A parabolic quantum dot with Dresselhaus coupling in a magnetic field

An electron in the continuum plane has H = ½π² + 4.5r² + 0.75(σ_xπ_x − σ_yπ_y) − 0.1σ_z, with π = p + 1.25(−y, x) for a field B = 2.5, Pauli matrices σ and ħ = m = e = 1. Enclose E, the second level with J = L_z − σ_z/2 = 3/2.

Bounds, including intermediate ones, are rounded outwards (lower ones down, upper ones up). Relative gaps and percentages come from the printed numbers.

The Fock–Darwin frequencies are Ω = √(9 + 1.5625) = 3.25 and Ω ± B/2 = 4.5 and 2. With n₊ and n₋ circular quanta, L_z = n₊ − n₋ and the energy is 3.25 + 4.5n₊ + 2n₋ − 0.1σ_z. The coupling raises n₊ while turning ↓ to ↑, with the squared element (0.75·4.5)²(n₊ + 1)/3.25 = (729/208)(n₊ + 1), and raises n₋ while turning ↑ to ↓, with (9/13)(n₋ + 1). The sector is a chain with energies aᵢ and bonds bᵢ from i to i + 1:
i | n₊, n₋, spin | aᵢ | bᵢ²
0 | 1, 0, ↓ | 7.85 | 729/104
1 | 2, 0, ↑ | 12.15 | 9/13
2 | 2, 1, ↓ | 14.35 | 2187/208
3 | 3, 1, ↑ | 18.65 | 18/13
4 | 3, 2, ↓ | 20.85 | 729/52
5 | 4, 2, ↑ | 25.15 | 27/13
6 | 4, 3, ↓ | 27.35 | 3645/208
7 | 5, 3, ↑ | 31.65 | 36/13

Cutting the chain gives upper bounds. For lower bounds, Cauchy–Schwarz trades each bond b of the tail for shifts −w and −b²/w of its two sites. If the tail then stays above ε, there are at most as many levels below ε as negative pivots dᵢ = aᵢ − ε − bᵢ²/dᵢ₊₁.

Keep 3 sites, with w alternating between 1.7 and 0.2 from b₂ on. Site 3 becomes 18.65 − 0.2 − (2187/208)/1.7 ≥ 12.26, and site 4 becomes 20.85 − 1.7 − (18/13)/0.2 ≥ 12.22. Every two sites these rise by 4.4 and 3.0. At ε = 12.20:
  d₂ = 2.15 − 1.7 ≈ 0.450
  d₁ = −0.05 − (9/13)/0.450 ≈ −1.5885
  d₀ = −4.35 + (729/104)/1.5885 ≈ 0.063
With one negative pivot, E ≥ 12.20. The plain cut at ε = 13.00 has
  d₂ = 1.35
  d₁ = −0.85 − (9/13)/1.35 ≈ −1.36282
  d₀ = −5.15 + (729/104)/1.36282 ≈ −0.0065
With two negative pivots, E ≤ 13.00.

Keep 6 sites, with w alternating between 0.15 and 0.91 from b₅ on. Site 6 becomes 27.35 − 0.91 − (27/13)/0.15 ≥ 12.593846, and site 7 becomes 31.65 − 0.15 − (3645/208)/0.91 ≥ 12.242814. Every two sites these rise by 1.9 and 2.6. At ε = 12.217238:
  d₅ = 12.932762 − 0.15 ≈ 12.78
  d₄ = 8.632762 − (729/52)/12.78 ≈ 7.536
  d₃ = 6.432762 − (18/13)/7.536 ≈ 6.24903
  d₂ = 2.132762 − (2187/208)/6.24903 ≈ 0.450193
  d₁ = −0.067238 − (9/13)/0.450193 ≈ −1.60504
  d₀ = −4.367238 + (729/104)/1.60504 ≈ 0.000015
With one negative pivot, E ≥ 12.217238. The plain cut at ε = 12.217289 has
  d₅ = 12.932711
  d₄ = 8.632711 − (729/52)/12.93271 ≈ 7.548698
  d₃ = 6.432711 − (18/13)/7.548698 ≈ 6.2492866
  d₂ = 2.132711 − (2187/208)/6.2492866 ≈ 0.45021126
  d₁ = −0.067289 − (9/13)/0.45021126 ≈ −1.60502862
  d₀ = −4.367289 + (729/104)/1.60502862 ≈ −0.0000053
With two negative pivots, E ≤ 12.217289.

In exact arithmetic, with gaps relative to the oscillator energy 3.25:
sites | first w | lower | upper | relative gap | seconds
2 | 1.4 | 11.8 | 13.5 | 0.52 | 0.03
3 | 1.7 | 12.20 | 13.00 | 0.25 | 0.04
4 | 0.19 | 12.216 | 12.247 | 0.0095 | 0.04
5 | 1.1 | 12.2172 | 12.2210 | 0.0012 | 0.03
6 | 0.15 | 12.217238 | 12.217289 | 1.6e-5 | 0.03
8 | 0.14 | 12.217240284 | 12.217240307 | 7.1e-9 | 0.04

The eigenstate's weights on sites 0 to 5 are about 0.06417, 0.17460, 0.59640, 0.16058, 0.00391 and 3.4e-4 (uncertified). They give ⟨σ_z⟩ ≈ −0.329. Second-order perturbation theory from site 1 gives 12.15 + (729/104)/4.3 − (9/13)/2.2 ≈ 13.465, which is above the best upper bound by 38% of 3.25.

The lowest level at six values of J:
J | without the coupling | lower | upper
3/2 | 7.85 | 6.57064 | 6.57065
1/2 | 3.35 | 2.63605 | 2.63606
−1/2 | 3.15 | 2.80699 | 2.80700
−3/2 | 5.15 | 4.54625 | 4.54626
−5/2 | 7.15 | 6.32695 | 6.32696
−7/2 | 9.15 | 8.13386 | 8.13387
Of these, J = 1/2 is the lowest. Any other J has n₊ ≥ 2 or n₋ ≥ 4, so its quanta carry at least 8. Completing squares with a share 0.3 of that energy absorbs the coupling, and leaves at least 3.25 + 0.7·8 + min(0.1 − (81/104)/0.3, −0.1 − (9/26)/0.3) ≥ 6.353, so J = 1/2 is the ground state.